One electron on the bare nuclei of C₂H₄F₂ (SMILES FCCF)

The 8 nuclei of C₂H₄F₂ are fixed by this idealized Z-matrix, in bohr and degrees:
F1
C2 F1 2.55
C3 C2 2.85 F1 109
F4 C3 2.55 C2 109 F1 70
H5 C2 2.05 F1 108 C3 −120
H6 C2 2.05 F1 108 C3 120
H7 C3 2.05 C2 111 F1 −170
H8 C3 2.05 C2 111 F1 −45
One nonrelativistic electron in ℝ³ has H = −½Δ − Σ Zᵢ/rᵢ in atomic units. We enclose the deepest levels of this ion, C₂H₄F₂³³⁺.

Bounds are rounded outwards (lower ones down, upper ones up). Percentages come from the printed numbers.

Near a nucleus Z, the other 7 attract by Φ + U₁ + U₂ + …, where the multipole Uₗ has the angular mean square (Mₗrˡ)²/(2l+1), so M₁ is the field. Its 1s level should be near e = −Z²/2 − Φ. Distances are shown rounded, but all sums use them unrounded.
F1: Φ = 6/2.55 + 6/4.40 + 9/5.29 + 2×1/3.73 + 1/6.17 + 1/4.74 ≈ 6.327, so e ≈ −46.827. The fields, 0.92 from C2, 0.32 from F4, 0.31 from C3, 0.072 from H5 and 3 more, combine to M₁ = 1.58; M₂ = 0.430 and M₃ = 0.142.
C2: Φ = 9/2.55 + 6/2.85 + 9/4.40 + 2×1/2.05 + 2×1/4.06 ≈ 9.148, so e ≈ −27.148. The fields, 1.4 from F1, 0.74 from C3, 0.46 from F4, 0.24 from H5 and 3 more, combine to M₁ = 1.34; M₂ = 0.381 and M₃ = 0.330.
C3: Φ = 9/4.40 + 6/2.85 + 9/2.55 + 2×1/4.05 + 2×1/2.05 ≈ 9.150, so e ≈ −27.150. The fields, 1.4 from F4, 0.74 from C2, 0.46 from F1, 0.24 from H7 and 3 more, combine to M₁ = 1.35; M₂ = 0.379 and M₃ = 0.329.
F4: Φ = 9/5.29 + 6/4.40 + 6/2.55 + 1/6.16 + 1/4.76 + 1/3.75 + 1/3.66 ≈ 6.330, so e ≈ −46.830. The fields, 0.92 from C3, 0.32 from F1, 0.31 from C2, 0.075 from H8 and 3 more, combine to M₁ = 1.58; M₂ = 0.430 and M₃ = 0.142.

Cutting space into disjoint balls and their exterior, with Neumann conditions, lowers every level. For a nucleus alone in a ball of radius d, the slopes of hydrogen's regular s and p solutions at Zd give floors, in units of Z²: F (d = 1.2) has its first two levels above −0.501×81 and −0.136×81; C (d = 0.9) has its first two levels above −0.504×36 and −0.183×36; H (d = 0.6) has no level under −2.557. In F1's ball the others attract by at most Σ Z/(distance − 1.2) ≈ 6/1.35 + 6/3.20 + 9/4.09 + 2×1/2.53 + 1/4.97 + 1/3.54, which rounds up to 9.8. The exterior's potential is harmonic, so it is lowest on some ball's surface. For each ball, here are that attraction, the floors under its first two levels, and the floor under the potential on its surface.
ball | others | first | second | surface
F1, F4 | 9.8 | −50.4 | −20.9 | −17.3
C2, C3 | 13.5 | −31.7 | −20.1 | −20.2
H6 (the worst H) | 11.8 | −14.4 | – | −13.5
So at most 4 levels lie under ρ = −20.9, set by F1's second level, and the ground energy is at least −50.4, against −578 for the united atom.

With that count, Temple's lower bound lies about σ²/(−20.9 − e) under the energy of a trial function with variance σ². A plain 1s has σ² ≈ M₁²/Z² + 9M₂²/2Z⁴ + 45M₃²/Z⁶. The factor 1 + Σ Uₗ(1/(lZ²) + r/((l+1)Z)), over l ≤ L, cancels those multipoles and gains about 9M₁²/4Z⁴ + 15M₂²/2Z⁶ + 525M₃²/8Z⁸.
F1: σ² ≈ 1.58²/81 + 0.430²/1458 + 0.142²/11810 ≈ 0.031, and with every remainder bounded it is at most 0.031, costing 0.031/25.9 = 0.0012. Polarizing gains 0.00086 + 2.6×10⁻⁶ + 3.1×10⁻⁸, and leaves σ² ≤ 0.00017, 8.0×10⁻⁶, 5.7×10⁻⁶ for L = 1, 2, 3.
C2: σ² ≈ 1.34²/36 + 0.381²/288 + 0.330²/1037 ≈ 0.050, and with every remainder bounded it is at most 0.052, costing 0.052/6.25 = 0.0083. Polarizing gains 0.0031 + 2.3×10⁻⁵ + 4.3×10⁻⁶, and leaves σ² ≤ 0.00083, 0.00026, 0.00012 for L = 1, 2, 3.
C3: σ² ≈ 1.35²/36 + 0.379²/288 + 0.329²/1037 ≈ 0.051, and with every remainder bounded it is at most 0.052, costing 0.052/6.25 = 0.0083. Polarizing gains 0.0032 + 2.3×10⁻⁵ + 4.2×10⁻⁶, and leaves σ² ≤ 0.00082, 0.00026, 0.00012 for L = 1, 2, 3.
F4: σ² ≈ 1.58²/81 + 0.430²/1458 + 0.142²/11810 ≈ 0.031, and with every remainder bounded it is at most 0.032, costing 0.032/25.9 = 0.0012. Polarizing gains 0.00086 + 2.6×10⁻⁶ + 3.1×10⁻⁸, and leaves σ² ≤ 0.00017, 8.0×10⁻⁶, 5.7×10⁻⁶ for L = 1, 2, 3.

Lehmann's method treats the 4 functions together: if (H−λ)(H−ρ) is negative on the span of m of them, m levels lie between λ and ρ. Terms between sites are bounded by Cauchy–Schwarz. This and Ritz's upper bounds take 0.4 s of interval arithmetic. The table has each level's enclosure without polarization, its widths before rounding as L grows, and the best enclosure.
level | near | L=0 | widths at L=1, 2, 3 | best | width/Φ
1 | F4 | [−46.8308, −46.8295] | 6×10⁻⁶, 3×10⁻⁷, 2×10⁻⁷ | [−46.8304139, −46.8304136] | 5×10⁻⁶%
2 | F1 | [−46.8279, −46.8266] | 6×10⁻⁶, 3×10⁻⁷, 2×10⁻⁷ | [−46.8275209, −46.8275207] | 3×10⁻⁶%
3 | C3 | [−27.1582, −27.1497] | 0.0004, 0.0003, 0.0004 | [−27.1533, −27.1529] | 0.004%
4 | C2 | [−27.1564, −27.1479] | 0.0003, 0.0003, 0.0003 | [−27.1513, −27.1509] | 0.004%

Only the rounding of the Z-matrix makes Φ differ within {F1, F4} and {C2, C3}, which symmetry would make equivalent. To more digits C3's e is in [−27.1497068, −27.1497067], so level 3 lies between 0.00319 and 0.00360 below it. The balls' −50.4 was 7.6% too low.